A two-dimensional exciton with Rashba coupling in both bands

In effective atomic units, H = ½p² + 0.25(σ_xp_y − σ_yp_x) + 0.2(τ_xp_y − τ_yp_x) − 1/r describes the relative motion at zero total momentum, with Pauli matrices σ and τ for the two carriers and no exchange. Enclose E, the lowest level with J_z = L_z + (σ_z + τ_z)/2 = 0 and even parity under x → −x combined with σ_xτ_x, in the 2D continuum.

Bounds, including intermediate ones, are rounded outwards (lower ones down, upper ones up), and each ε up to which W ≥ 0 is proved is rounded down. Gaps and percentages come from the printed numbers.

The mirror parity makes the two helicities equal, so the couplings add. Without the attraction, H₀ has in this sector the lowest band ½p² − √((0.45p_y)² + (0.45p_x)²). Its minimum is at |p| = 0.45, where the energy is E₀ = −0.45²/2 = −0.10125. Below, a label (m, spin) stands for its normalized projection on the mirror sector, so that m = 0 with ↑↓ has the spinor (|↑↓⟩ + |↓↑⟩)/√2.

Absorbing the coupling into a matrix gauge field costs at most (0.2025 + 0.2025)/2, so the diamagnetic inequality gives E ≥ −2 − 0.2025 = −2.2025. Giving 0.405p² to the attraction puts its lowest level in this sector, n = 1/2, at −2/0.81. Then the band of H₀ − 0.405p² starts at −0.45²/0.38 = −81/152. Together, E ≥ −3.003. From above, the trial function e^(−λr) with n, m, spin = 1/2, 0, ↑↓ has ⟨H⟩ = 0.5λ² − 2λ, and λ = 2 gives E ≤ −2.

To prove E ≥ ε, show that H − ε has no negative eigenvalue. For a share t of the kinetic energy, write H − ε = [t(p² + λ²)/2 − 1/r] + W. The bracket is diagonal in the Sturmians, which are Coulomb functions with the common exponent λ and ⟨1/r⟩ = 1. Its entries are tλn − 1, with n = radial nodes + |m| + ½, so only the first few are negative. If W ≥ 0, then W ≥ WP(PWP)⁻¹PW for any projector P (Aronszajn), and with P on a few Sturmians that leaves a finite matrix. For one function φ, with w = ⟨s, Wφ⟩ on each Sturmian s, the determinant changes sign, so that one negative eigenvalue is lifted, if ⟨φ, Wφ⟩ + Σw²/(tλn − 1) < 0. Sturmians left out of a table have w = 0.

Take t = 0.749, λ = 2.2 and ε = −2.218. Then the band of H₀ − 0.3745p² starts at −0.45²/0.502 ≥ −0.40339. That is at least ε + tλ²/2 = −0.40542, so W ≥ 0. For the single Sturmian φ with n, m, spin = 1/2, 0, ↑↓,
  Wφ = [0.2761/r − 0.202 + 0.25(σ_xp_y − σ_yp_x) + 0.2(τ_xp_y − τ_yp_x)]φ.
The table has each operator's element between s and φ at λ = 1. By scaling, w is their sum with the weights −0.202/2.2 ≈ −0.091818, 0.25 and 0.2, plus 0.2761 for s = φ.
s (n, m, spin) | overlap | σ_xp_y − σ_yp_x | τ_xp_y − τ_yp_x | w | tλn − 1 | w²/(tλn − 1)
1/2, 0, ↑↓ | 1/2 | 0 | 0 | 0.23019 | −0.1761 | −0.30089
3/2, 0, ↑↓ | −1/2 | 0 | 0 | 0.045909 | 1.4717 | 0.00143
3/2, 1, ↓↓ | 0 | √2/2 | √2/2 | 0.31820 | 1.4717 | 0.068799
The last column and ⟨φ, Wφ⟩ = 0.23019 add up to −4.7e-4 < 0. That lifts the bracket's only negative entry, so E ≥ −2.218.

A mixture φ = Σ c·s does better, at t = 0.81, λ = 2 and ε = −2.2. Then the band of H₀ − 0.405p² starts at −0.45²/0.38 = −81/152. That covers ε + tλ²/2 = −0.58. With ⟨X⟩ for ⟨s, Xφ⟩ at λ = 2,
  w = ⟨s, Wφ⟩ = 0.38·n·c + 0.2⟨1⟩ + 0.25⟨σ_xp_y − σ_yp_x⟩ + 0.2⟨τ_xp_y − τ_yp_x⟩.
s (n, m, spin) | c | ⟨1⟩ | ⟨σ_xp_y − σ_yp_x⟩ | ⟨τ_xp_y − τ_yp_x⟩ | w | tλn − 1 | w²/(tλn − 1)
1/2, 0, ↑↓ | 8 | 2.0000 | −0.70711 | −0.70711 | 1.6018 | −0.19 | −13.504
3/2, 0, ↑↓ | 0 | −2.0000 | 0 | 0 | −0.40000 | 1.43 | 0.11189
3/2, 1, ↓↓ | −1 | −0.75000 | 5.6569 | 5.6569 | 1.8256 | 1.43 | 2.3306
5/2, 0, ↑↓ | 0 | 0 | 0.70711 | 0.70711 | 0.31820 | 3.05 | 0.0332
5/2, 1, ↓↓ | 0 | 0.43301 | 0 | 0 | 0.086602 | 3.05 | 0.00246
Here Σ cw = 10.99 and the last column sums to −11.03. Their total is negative, so E ≥ −2.2.

Now P takes all Sturmians with n ≤ N. The upper bound is Rayleigh–Ritz's in the same shells, with its own λ, and both are checked in interval arithmetic.
N | functions | λ | t | lower | upper | gap/binding | seconds, given λ
1/2 | 1 | 2.1 | 0.787 | −2.216 | −2.00 | 0.10 | 0.009
3/2 | 3 | 2.1 | 0.78 | −2.19610 | −2.1935 | 0.0012 | 0.007
5/2 | 5 | 2.1 | 0.783 | −2.1957085 | −2.195653 | 2.6e-5 | 0.009
9/2 | 9 | 2.1 | 0.78 | −2.195702927 | −2.195702915 | 5.7e-9 | 0.007
The binding energy obeys 2.094452915 ≤ E₀ − E ≤ 2.094452927, and relative gaps use its lower end. The earlier lower bounds fall short of the best upper one by 0.32% (diamagnetic inequality), 39% (shared kinetic energy), 1.1% (one-function projection) and 0.21% (mixture).

Perturbation theory from −2 adds −0.2025 (|m| = 1) at second order. Its total, −2.20250, is below the best lower bound by 0.32% of the binding energy.

At N = 5/2 and λ = 2.1, a small t leaves more Sturmians with tλn < 1, and a large t makes W ≥ 0 fail sooner:
t | 1/(tλ) | W ≥ 0 is proved up to ε = | lower
0.08 | 5.95 | −0.287 | none found
0.2 | 2.38 | −0.568 | −2.19630
0.4 | 1.19 | −1.051 | −2.19581
0.783 | 0.608 | −2.194 | −2.1957085
0.89 | 0.535 | −2.883 | −2.884

The best Ritz function's moments (uncertified), with the first trial's in brackets, are ⟨1/r⟩ ≈ 4.01 (4.00), ⟨r⟩ ≈ 0.497 (0.500), ⟨σ_xp_y − σ_yp_x⟩ ≈ −0.843 (0), ⟨τ_xp_y − τ_yp_x⟩ ≈ −0.843 (0) and ⟨σ·τ⟩ ≈ 1.00 (1.00). The weights of abs(m) = 0 and 1 are 0.9367 and 0.0633.

Varying a factor on the coupling:
factor | E₀ | binding at least | at most
0.3 | −0.009113 | 2.0090 | 2.0091
0.7 | −0.04961 | 2.0478 | 2.0479
1 | −0.10125 | 2.0944 | 2.0945
1.4 | −0.1985 | 2.1748 | 2.1749

The sector's lowest level of H + g(σ_xp_y − σ_yp_x) is concave in g, and its slope is the mean ⟨σ_xp_y − σ_yp_x⟩. So the chords between lower bounds at ±g and E ≤ −2.195702915 enclose that mean.
g | lower at g | lower at −g | mean ≥ | ≤
0.07 | −2.258719510 | −2.140827134 | −0.91 | −0.78
0.007 | −2.201644524 | −2.189842735 | −0.849 | −0.837
0.0008 | −2.196377854 | −2.195029064 | −0.8437 | −0.8423